The shared triton in the hydrogen oxalate ion

In the hydrogen oxalate ion (SMILES O=C([O-])C(=O)O), let x be the part of the nuclei's displacement that changes sign when the triton moves from one O to the other, and y the accompanying part that does not, in mass-weighted units of 0.593 and 0.391 √u Å. In cm⁻¹, on the whole plane,

H = −47.9 ∂²/∂x² − 110 ∂²/∂y² + V(x) + 1540(y − x²)², V = −1566.7x² + 825.1x⁴.

The surface was fitted to MP2/def2-TZVPD energies near the valley, for |x| ≤ 1 (rms error 50 cm⁻¹); the rounded numbers define H. With other modes frozen and an approximate barrier, its splittings can be far from the molecule's. Bound the lowest levels that are even and odd in x, E₀ and E₁, and δ = E₁ − E₀. All claims are about this model, not about experiment.

Bounds, including intermediate ones, derived ones and any figure marked "at least", are rounded outwards (lower ones down, upper ones up). Percentages and values of δ come from the printed numbers.

The valley y = x² has minima of −743.7 at x = ±0.974. At each x, the motion in y is an oscillator with ground energy √(110·1540) ≥ 411.582. Replacing it by that number lowers H (Brattsev and Epstein's form of the Born–Oppenheimer bound). The remaining −47.9 d²/dx² + V has certified levels above −398.147 and −375.995, so E₀ and E₁ are at least 13.435 and 35.587.

The same oscillator state, f(x)exp(−a(y − x²)²/2) with a = √(1540/110), gives Born and Huang's upper bounds. Its dependence on x adds 2·47.9·ax² ≤ 358.5x² to V, and the levels are at most 235.615 and 304.709. Holding the Gaussian at y = 0.62 instead turns V into 591.976 − 3476.3x² + 2365.1x⁴, and gives 256.086 and 273.094.

For a convergent lower bound, set aside 0.2 of the spring as a fixed oscillator:

1540(y − x²)² = 308(y − 0.62)² + 1232S² − (308/0.8)(x² − 0.62)², S = y − 0.62 − (x² − 0.62)/0.8.

V plus the negative term is about −12510.4 + 3575.76x² + 440.1(x² − 5.3)². So H is two oscillators, with quanta 827.72 and 368.13, plus squares. Bazley and Fox's S² ≥ SPS, with P the projector on products of N states in x, of one parity, and L in y, and the like for the other square, leaves a finite matrix. The upper ends are Ritz values in (N + 1) × (L + 1) states. Past 8 × 6, each row is the tightest on E₀ of three sizes tried.

N × L | E₀ | E₁ | δ | time
3 × 2 | [−6782, 203] | [−5879, 219] | [−6082, 7001] | 20 ms
4 × 3 | [−4958, 154] | [−4021, 183] | [−4175, 5141] | 30 ms
6 × 4 | [−1147, 144] | [−198, 174] | [−342, 1321] | 30 ms
8 × 6 | [137.5, 139.8] | [167.9, 170.1] | [28.1, 32.6] | 40 ms
8 × 11 | [139.19, 139.31] | [169.551, 169.613] | [30.24, 30.43] | 60 ms
11 × 15 | [139.29265, 139.29319] | [169.60703, 169.60740] | [30.31384, 30.31475] | 200 ms

This passes the adiabatic lower bound at 8 × 6. Relative to the zero-point energy 883, that bound is off by 14%, Born and Huang's by 11% and the fixed Gaussian's by 13%. For this model of the hydrogen oxalate ion with a triton, the best bounds above give 30.31384 ≤ δ ≤ 30.31475. Differences of one-sided bounds are not bounds: the valley alone gives δ ≈ 22.152 (too low), Born and Huang's state gives δ ≈ 69.094 (too high) and the fixed Gaussian gives δ ≈ 17.008 (too low). E₀ lies below the saddle's energy plus the zero-point energy in y, by at least 270.

Gaps and ratios use the printed bounds unless stated. Intermediate decimals and uncertified values are each rounded from full precision.